Two-electron density-matrix bounds for doublet CrCH₂⁺, (7e, 8o)

The model geometry, chosen for the doublet, is planar C2v, with these bond lengths in Å: Cr–C 1.75; each C–H 1.12. Angle: H1–C–H2 117°. H is the Coulomb Hamiltonian of 7 electrons in the 8 natural orbitals of a ²B₂ CASSCF/def2-SVP solution, with 12 inner orbitals (7 a₁, 2 b₁, 3 b₂) kept full. This finite model is defined by its integrals in double precision, and its lower bounds say nothing about the continuum.

Orbitals (C2v labels; main atomic weights; outer means beyond the valence shells):
1 (a₁): σ(Cr–C); C 2p 53%, Cr 3d 31%
2 (b₁): π(Cr–C); Cr 3d 56%, C 2p 43%
3 (a₁), 4 (b₂), 5 (a₂): Cr 3d
6 (b₁): π*(Cr–C); C 2p 54%, Cr 3d 43%
7 (a₁): σ*(Cr–C); Cr 3d 62%, C 2p 23%
8 (a₁): outer Cr d

The determinant Φ with occupations |22210000⟩ and unpaired spins up lies at −1081.6649 hartree. E is H's lowest doublet eigenvalue, in millihartree (mEh) from there, and −E will be called the correlation energy. How closely does each positivity condition bound E, and what does it forbid?

Energy bounds are rounded outwards (lower ones down, upper ones up). The gaps and percentages that follow come from the printed numbers, and are rounded down where marked ≥.

⟨H⟩ is linear in the one- and two-electron density matrices (the moments), so its minimum under conditions that every state obeys is a lower bound, here certified in interval arithmetic. The minimizing moments are called the optimum. With annihilators a, occupations n = a†a and their total N, ⟨B†B⟩ ≥ 0 for any linear combination B of monomials aa (D), a†a† (Q) or a†a (G). For aaa (T1) or a†aa (T2), the three-electron terms cancel in ⟨B†B + BB†⟩ ≥ 0. With S_z = S = 1/2, the sum rules are ⟨X(N↑ − 4)⟩ = ⟨X(N↓ − 3)⟩ = ⟨XS₊⟩ = 0 for X = 1 or a†a. They fix 6 ↑↑, 12 ↑↓ and 3 ↓↓ electron pairs, and 6, 20 and 10 hole pairs. The 840 distinct moments fill blocks of these sizes.
operators | A₁ | A₂ | B₁ | B₂
D, Q, ΔS_z = 0 | 22 | 12 | 18 | 12
D, Q, ΔS_z = ±1 | 7 | 6 | 9 | 6
G, ΔS_z = 0 | 44 | 24 | 36 | 24
G, ΔS_z = ±1 | 22 | 12 | 18 | 12
T1, ΔS_z = ±1/2 | 58 | 52 | 62 | 52
T1, ΔS_z = ±3/2 | 10 | 15 | 16 | 15
T2, ΔS_z = ±1/2 | 206 | 164 | 202 | 164
T2, ΔS_z = ±3/2 | 58 | 52 | 62 | 52

H couples Φ by V = 16 mEh to a function with occupations |22012000⟩ that lies Δ = 6 above it, so those two alone reach about Δ/2 − √(V² + Δ²/4) = −13. Full CI (574 ²B₂ functions) gives a state Ψ with the leading weights |22210000⟩ 0.723, |22012000⟩ 0.107, |20210200⟩ 0.058, |11210110⟩ 0.029, |21210100⟩ 0.021, |02210020⟩ 0.011 and occupations 1.919, 1.781, 1.721, 1.001, 0.263, 0.217, 0.083, 0.015. Another doublet lies only about 7.6 mEh higher, so an optimum may resemble a mixture of states more than Ψ. Ψ proves E ≤ −166.82 and is numerically exact, so a lower bound's gap to that is its own slack. Among cheaper upper bounds, CISD (74 functions) gives −144, CISDT (243 functions) gives −151.8 and CISDTQ (451 functions) gives −164.89, with excitations counted by orbital occupations.

In the ladder, Pauli caps each spin orbital at one electron. An eigenvalue is the least value of a condition's mean square over B with coefficients of norm 1, and the last column has those below −10⁻⁵ of the next two conditions, at each optimum.
conditions | E ≥ | gap | gap over −E | seconds | eigenvalues
D | −3020 | 2853.18 | 1710% | 0.9 | Q −2.5, G −8.8
D+Pauli | −2730 | 2563.18 | 1536% | 0.9 | Q −1.0, G −4.6
DQ | −1056 | 889.18 | 533% | 0.8 | G −1.7, T1 −0.45
DG | −203.9 | 37.08 | 22% | 1.2 | Q −0.095, T1 −0.11
DQG | −199.3 | 32.48 | 19% | 1.3 | T1 −0.065, T2 −0.090
DQG+T1 | −184.23 | 17.41 | 10% | 2.6 | T2 −0.024
DQG+T2 | −170.45 | 3.63 | 2.2% | 16 | T1 −0.00029
DQG+T1+T2 | −170.44 | 3.62 | 2.2% | 19 | –

D alone lets orbital 3 [Cr 3d] hold 3.13 electrons, and Pauli closes 10% of the D gap.

The D+Pauli optimum violates Q, for example on orbital 3 [Cr 3d]. For B = a†₃↑a†₃↓, B†B = (1−n₃↑)(1−n₃↓) = 1 − n₃↑ − n₃↓ + n₃↑n₃↓ has the mean 0.130 in Ψ, but −0.798 in that optimum. In all, Q closes 65% of the D+Pauli gap. Imposing this inequality alone gives E ≥ −2609, or 7.2% of the gain from Q.

The DQ optimum violates G, for example on orbitals 4, 5 [Cr 3d]. For B = a†₄↑a₅↑, B†B = (1−n₄↑)n₅↑ = n₅↑ − n₄↑n₅↑ has the mean 0.006 in Ψ, but −0.298 in that optimum. In all, G closes 96% of the DQ gap. Imposing this inequality alone gives E ≥ −1052, or 0.5% of the gain from G. All of G on these 2 orbitals gives E ≥ −1045, or 1.3% of that gain.

The DG optimum violates Q, for example on orbitals 2 [π(Cr–C)] and 3, 4, 5 [Cr 3d]. Take B₁ = a†₂↑a†₄↑ and B₂ = a†₃↑a†₅↑.
rounded mean of | Ψ | DG
B₁†B₁ = (1−n₂↑)(1−n₄↑) = 1 − n₂↑ − n₄↑ + n₂↑n₄↑ | 0.000 | 0.042
B₂†B₂ = (1−n₃↑)(1−n₅↑) = 1 − n₃↑ − n₅↑ + n₃↑n₅↑ | 0.008 | −0.008
B₁†B₂ = a₄↑a₂↑a†₃↑a†₅↑ = a†₃↑a†₅↑a₄↑a₂↑ | 0.000 | −0.108
The last column's −0.008 for B₂ is already impossible, and the cross term makes it worse. For B = B₁ + B₂, ⟨B†B⟩ = 0.042 − 0.008 − 2×0.108 = −0.182, against 0.008 in Ψ. In all, Q closes 12% of the DG gap. Imposing this 2×2 block alone gives E ≥ −203.1, or 17% of the gain from Q. All of Q on these 4 orbitals gives E ≥ −202.9, or 22% of that gain.

The DQG optimum violates T1, for example on orbitals 2 [π(Cr–C)], 3, 4, 5 [Cr 3d] and 6 [π*(Cr–C)]. Take B₁ = a₆↑a₄↓a₂↑ and B₂ = a₅↑a₃↓a₂↑ (braces are anticommutators).
rounded mean of | Ψ | DQG
{B₁†, B₁} = n₂↑n₄↓n₆↑ + (1−n₂↑)(1−n₄↓)(1−n₆↑) = 1 − n₂↑ − n₄↓ − n₆↑ + n₂↑n₄↓ + n₂↑n₆↑ + n₄↓n₆↑ | 0.019 | 0.031
{B₂†, B₂} = n₂↑n₃↓n₅↑ + (1−n₂↑)(1−n₃↓)(1−n₅↑) | 0.006 | 0.004
{B₁†, B₂} = [n₂↑ + (1−n₂↑)]a†₄↓a†₆↑a₅↑a₃↓ = a†₄↓a†₆↑a₅↑a₃↓ | 0.000 | 0.040
In the last column the cross term's size exceeds the Cauchy–Schwarz limit √(0.031×0.004) = 0.011. For B = B₁ − B₂, ⟨B†B + BB†⟩ = 0.031 + 0.004 − 2×0.040 = −0.045, against 0.025 in Ψ. In all, T1 closes 46% of the DQG gap. Imposing this 2×2 block alone gains next to nothing. All of T1 on these 5 orbitals gives E ≥ −194.8, or 30% of the gain from T1.

The DQG optimum violates T2, for example on orbitals 1 [σ(Cr–C)], 3 [Cr 3d] and 7 [σ*(Cr–C)]. For B = a†₃↑a₇↓a₁↓, {B†, B} = n₁↓(1−n₃↑)n₇↓ + (1−n₁↓)n₃↑(1−n₇↓) = n₃↑ − n₁↓n₃↑ + n₁↓n₇↓ − n₃↑n₇↓ has the mean 0.005 in Ψ, but −0.011 in that optimum. In all, T2 closes 89% of the DQG gap. Imposing this inequality alone gains next to nothing. All of T2 on these 3 orbitals gives E ≥ −199.1, or 0.7% of the gain from T2.

The DQG+T1 optimum violates T2, for example on orbitals 1 [σ(Cr–C)], 3 [Cr 3d], 7 [σ*(Cr–C)] and 8 [outer Cr d]. Take B₁ = a†₈↑a₇↓a₃↓ and B₂ = a†₈↑a₈↓a₁↓.
rounded mean of | Ψ | DQG+T1
{B₁†, B₁} = n₃↓n₇↓(1−n₈↑) + (1−n₃↓)(1−n₇↓)n₈↑ = n₈↑ + n₃↓n₇↓ − n₃↓n₈↑ − n₇↓n₈↑ | 0.0333 | 0.0369
{B₂†, B₂} = n₁↓(1−n₈↑)n₈↓ + (1−n₁↓)n₈↑(1−n₈↓) | 0.0051 | 0.0054
{B₁†, B₂} = [(1−n₈↑) + n₈↑]a†₃↓a†₇↓a₈↓a₁↓ = a†₃↓a†₇↓a₈↓a₁↓ | 0.0110 | 0.0156
In the last column the cross term's size exceeds the Cauchy–Schwarz limit √(0.0369×0.0054) = 0.0141. For B = B₁ − 2B₂, ⟨B†B + BB†⟩ = 0.0369 + 4×0.0054 − 4×0.0156 = −0.0039, against 0.0097 in Ψ. In all, T2 closes 79% of the DQG+T1 gap. Imposing this 2×2 block alone gives E ≥ −184.19, or 0.3% of the gain from T2. All of T2 on these 4 orbitals gives E ≥ −183.64, or 4.3% of that gain.

The optima's moments, here and above, are uncertified. In this selection, n with no arrow counts both spins, and S is an orbital's spin.
rounded mean of | Ψ | DQG+T1+T2 | DQG+T1 | DQG | DQ
n₁ | 1.919 | 1.906 | 1.887 | 1.883 | 1.361
n₂ | 1.781 | 1.772 | 1.737 | 1.695 | 1.294
n₃ | 1.721 | 1.702 | 1.564 | 1.553 | 1.490
n₄ | 1.001 | 1.002 | 1.001 | 1.018 | 0.746
n₅ | 0.263 | 0.284 | 0.432 | 0.424 | 0.518
n₆ | 0.217 | 0.224 | 0.251 | 0.291 | 0.611
n₇ | 0.083 | 0.096 | 0.112 | 0.121 | 0.555
n₈ | 0.015 | 0.015 | 0.017 | 0.016 | 0.425
a†₅↑a†₅↓a₃↓a₃↑ | −0.328 | −0.313 | −0.274 | −0.234 | 0.001
a†₆↑a†₆↓a₂↓a₂↑ | −0.246 | −0.240 | −0.255 | −0.268 | −0.469
a†₇↑a†₇↓a₁↓a₁↑ | −0.123 | −0.127 | −0.138 | −0.160 | −0.260
S₁·S₇ | −0.022 | −0.022 | −0.028 | −0.026 | −0.053
S₂·S₆ | −0.017 | −0.015 | −0.018 | −0.009 | 0.009

So −170.44 ≤ E ≤ −166.82. CISD provably holds at least 144/199.3 ≥ 72.2% of the correlation energy by DQG, and 144/170.44 ≥ 84.4% by DQG+T1+T2.